Weighted cluster bounds for the t–J model on the Kekulé honeycomb lattice at n = 1/2

Spin-½ electrons move on an infinite two-dimensional lattice with sites A, B, C, D, E and F in each cell, and the operators c are projected so that no site is doubly occupied. Each cell's bonds, with the far end's cell offset in brackets, are of two types:
  α (in hexagons): A–B, A–F, B–C, C–D, D–E, E–F, with t = 1, J = 0.3
  β (between hexagons): A–D(1,0), B–E(0,1), F–C(1,−1), with t = 0.3, J = 0.03
Each site has three bonds.

  H = Σ_bonds [−t T_ij + J(S_i·S_j − (1/4) n_i n_j)],

with T_ij = Σ_σ (c†_iσ c_jσ + h.c.), n_i = n_i↑ + n_i↓ and S_i the spin at i. There are n = 1/2 electrons per site, or 3 per cell, and e is the ground-state energy per site. How well do clusters of 2 to 10 sites bound e from below?

Bounds are rounded outwards (lower ones down, upper ones up). Unless stated otherwise, gaps and percentages come from the printed numbers.

Single bonds. First write H as a sum of two-site operators h.
  α, 6 per cell: h = −T_12 + 0.3 S_1·S_2 − 0.075 n_1 n_2. With N = 0 to 2 electrons the lowest levels are 0, −1 and −0.3.
  β, 3 per cell: h = −0.3 T_12 + 0.03 S_1·S_2 − 0.0075 n_1 n_2. The levels are 0, −0.3 and −0.03.
The minima add, so e ≥ [6 × (−1) + 3 × (−0.3)]/6 = −1.1500.

Upper bounds come from trial states. Uncorrelated sites, filled at random, have energy −63/3200. A Fermi sea with one fixed spin direction on each site (a net spin of 0.25 per site) gives e ≤ −0.6761. Separate strips holding 7/9 of the bonds, in matrix-product states of bond dimension 50, give e ≤ −0.6715. A gap is the distance from a lower bound to −0.6761, relative to the energy −63/3200 + 0.6761 ≈ 0.6564 gained over the uncorrelated sites.

Anderson's clusters. Averaging a ground state over the lattice's symmetries keeps its energy and gives equivalent terms equal means. All sites are equivalent. So if a cluster operator h has the same total coefficient, for each type of term, as one cell of H − μ Σ n_i, then 6e − 3μ = ⟨h⟩, which is at least the lowest level λ of h over all sectors of particle number and Sᶻ. Each bound has its own best μ, and a cluster's means refer to a mixture of the lowest states of h with the right density. The table gives the lower bound on e when each total is shared equally, and when the shares are optimized. Sites are named by position, so B10 is site B of cell (1,0).
row | sites | shape | bonds | largest sector | equal weights | optimized | gap | seconds
(a) | A00 B00 E01 | path | 1α 1β | 6 | −1.0172 | −1.0168 | 52% | <0.1
(b) | A00 B00 C00 E01 | star | 2α 1β | 12 | −0.8406 | −0.8317 | 24% | <0.1
(c) | A00 B00 C00 D00 E01 | tree | 3α 1β | 30 | −0.8119 | −0.7803 | 16% | 0.2
(d) | A00 B00 C00 D01 E01 F01 | tree | 4α 1β | 90 | −0.7839 | −0.7829 | 16% | 0.1
(e) | A00 B00 C00 D00 E00 F00 E01 | 6-ring, one dangling site | 6α 1β | 210 | −0.7335 | −0.7217 | 6.9% | 0.4
(f) | A00 B00 C00 D00 D01 E01 F01 | tree | 5α 1β | 210 | −0.7914 | −0.7697 | 14% | 0.4
(g) | A00 B00 C00 D00 E00 F00 D01 E01 | 6-ring, two dangling sites | 7α 1β | 560 | −0.7557 | −0.7178 | 6.4% | 0.7
(h) | A00 B00 C00 F00 D01 E01 F01 D10 | tree | 5α 2β | 560 | −0.8025 | −0.7655 | 14% | 1
(i) | A00 B00 C00 D00 E00 F00 D01 E01 F01 | 6-ring, three dangling sites | 8α 1β | 1680 | −0.7292 | −0.7102 | 5.2% | 2
(j) | A01 B01 C01 D01 E01 F01 E02 C10 D11 | 6-ring, three dangling sites | 6α 3β | 1680 | −0.7137 | −0.7058 | 4.5% | 2
(k) | A00 B00 C00 D00 E00 F00 A01 D01 E01 F01 | 6-ring, four dangling sites | 9α 1β | 4200 | −0.7466 | −0.7097 | 5.1% | 20
(l) | A00 B00 C00 F00 A01 D01 E01 F01 C10 D10 | 6-ring, four dangling sites | 7α 3β | 4200 | −0.8227 | −0.7623 | 13% | 6
With equal weights (f), (g), (h), (k) and (l) each lose to some smaller cluster. Optimized, (i) with 9 sites beats every equal-weight row.

Number the sites as listed, from 1. Row (a) has bonds α 12, β 23. Its optimized weights, at μ = −0.31, round to
  h = −6 T_12 − 0.9 T_23 + 1.8 S_1·S_2 + 0.09 S_2·S_3 − 0.45 n_1 n_2 − 0.0225 n_2 n_3 + 0.89 n_1 + 0.93 n_2 + 0.04 n_3.
With 0, 1, 2, … electrons the lowest levels are about 0.00, −5.168, −5.173, 0.04. The proved minimum gives e ≥ [−5.1733 − 0.31 × 3]/6 ≥ −1.0173. A separate certificate, not shown, has less rounded coefficients, and its own minimum over all particle numbers gives −1.0168.

Row (b) has bonds α 12 23, β 24. Its optimized weights, at μ = −0.02, round to
  h = −6(T_12 + T_23)/2 − 0.9 T_24 + 1.8(S_1·S_2 + S_2·S_3)/2 + 0.09 S_2·S_4 − 0.45(n_1 n_2 + n_2 n_3)/2 − 0.0225 n_2 n_4 + 0.02(n_1 + n_3)/2 + 0.5 n_2 − 0.4 n_4.
The levels are about 0.00, −4.10, −4.930, −4.922, −1.26. The proved minimum gives e ≥ [−4.9301 − 0.02 × 3]/6 ≥ −0.8317.

Row (c) has bonds α 12 23 34, β 25. Its optimized weights, at μ = −0.1, round to
  h = −1.44 T_12 − 3.53 T_23 − 1.03 T_34 − 0.9 T_25 − 0.2 S_1·S_2 + 0.75 S_2·S_3 + 1.25 S_3·S_4 + 0.09 S_2·S_5 + 0.87 n_1 n_2 − 1.95 n_2 n_3 + 0.63 n_3 n_4 − 0.0225 n_2 n_5 − 0.76 n_1 + 0.51 n_2 + 1.05 n_3 − 0.16 n_4 − 0.04 n_5.
The levels are about 0.00, −3.46, −4.384, −4.379, −4.11, −1.01. The proved minimum gives e ≥ [−4.3841 − 0.1 × 3]/6 ≥ −0.7807. A separate certificate with less rounded coefficients gives −0.7803.

Row (j) has bonds α 12 16 23 34 45 56, β 19 27 68. In its certificate, at μ = −0.18, h is the sum over rows of the coefficient times the average of the operators.
operators | equal share | mean at equal shares (uncertified) | optimized coefficient, rounded
T_ij on α bonds, total −6:
  T_12, T_16 | 1/3 | 0.58 | −2.55
  T_23, T_56 | 1/3 | 0.61 | −1.97
  T_34, T_45 | 1/3 | 0.64 | −1.48
T_ij on β bonds, total −0.9:
  T_19 | 1/3 | 0.53 | −0.26
  T_27, T_68 | 2/3 | 0.48 | −0.64
S_i·S_j on α bonds, total 1.8:
  S_1·S_2, S_1·S_6 | 1/3 | −0.04 | 0.6
  S_2·S_3, S_5·S_6 | 1/3 | −0.04 | 0.43
  S_3·S_4, S_4·S_5 | 1/3 | −0.01 | 0.77
n_i n_j on α bonds, total −0.45:
  n_1 n_2, n_1 n_6 | 1/3 | 0.21 | −0.01
  n_2 n_3, n_5 n_6 | 1/3 | 0.20 | −0.09
  n_3 n_4, n_4 n_5 | 1/3 | 0.19 | −0.35
S_i·S_j on β bonds, total 0.09:
  S_1·S_9 | 1/3 | −0.08 | 0.04
  S_2·S_7, S_6·S_8 | 2/3 | −0.11 | 0.05
n_i n_j on β bonds, total −0.0225:
  n_1 n_9 | 1/3 | 0.13 | 0.05
  n_2 n_7, n_6 n_8 | 2/3 | 0.20 | −0.0725
n_i, total 1.08:
  n_1 | 1/9 | 0.54 | 0.09
  n_2, n_6 | 2/9 | 0.54 | 0.3
  n_3, n_5 | 2/9 | 0.54 | 0.43
  n_4 | 1/9 | 0.53 | 0.29
  n_7, n_8 | 2/9 | 0.46 | 0.02
  n_9 | 1/9 | 0.35 | −0.05
The levels are about 0.00, −2.02, −3.26, −3.56, −3.695, −3.695, −3.648, −3.26, −2.13, −0.24. The proved minimum gives e ≥ [−3.6951 − 0.18 × 3]/6 ≥ −0.7059. A separate certificate with less rounded coefficients gives −0.7058. Equal weights let ⟨n_3⟩ exceed ⟨n_9⟩ by 0.19, and the optimum brings both to about 0.50.

Reweighting (j) gains 0.0079, or 21% of its gap at equal weights. By the unrounded bounds of separate runs, reweighting only n_i gives 56% of that gain, only T_ij gives 37%, only S_i·S_j gives 14% and only n_i n_j gives 9%. Reweighting all but n_i gives 52%, all but T_ij gives 82%, all but S_i·S_j gives 96% and all but n_i n_j gives 99%.

The gap 0.0297 of (j) splits among the terms of H by the difference of their uncertified means:
term | coefficient per site | mean in the bound | in the best trial state | part of the gap
T_ij on α bonds | −1 | 0.6149 | 0.6566 | −0.0417
T_ij on β bonds | −0.15 | 0.4593 | 0.1305 | 0.0493
S_i·S_j on α bonds | 0.3 | −0.0261 | 0.0356 | 0.0185
n_i n_j on α bonds | −0.075 | 0.1607 | 0.1422 | 0.0014
S_i·S_j on β bonds | 0.015 | −0.0897 | 0.0614 | 0.0023
n_i n_j on β bonds | −3/800 | 0.2110 | 0.2457 | −0.0001

Result: −0.7058 ≤ e ≤ −0.6761, a gap of 4.5%. The lower bound comes from the separate certificate for row (j).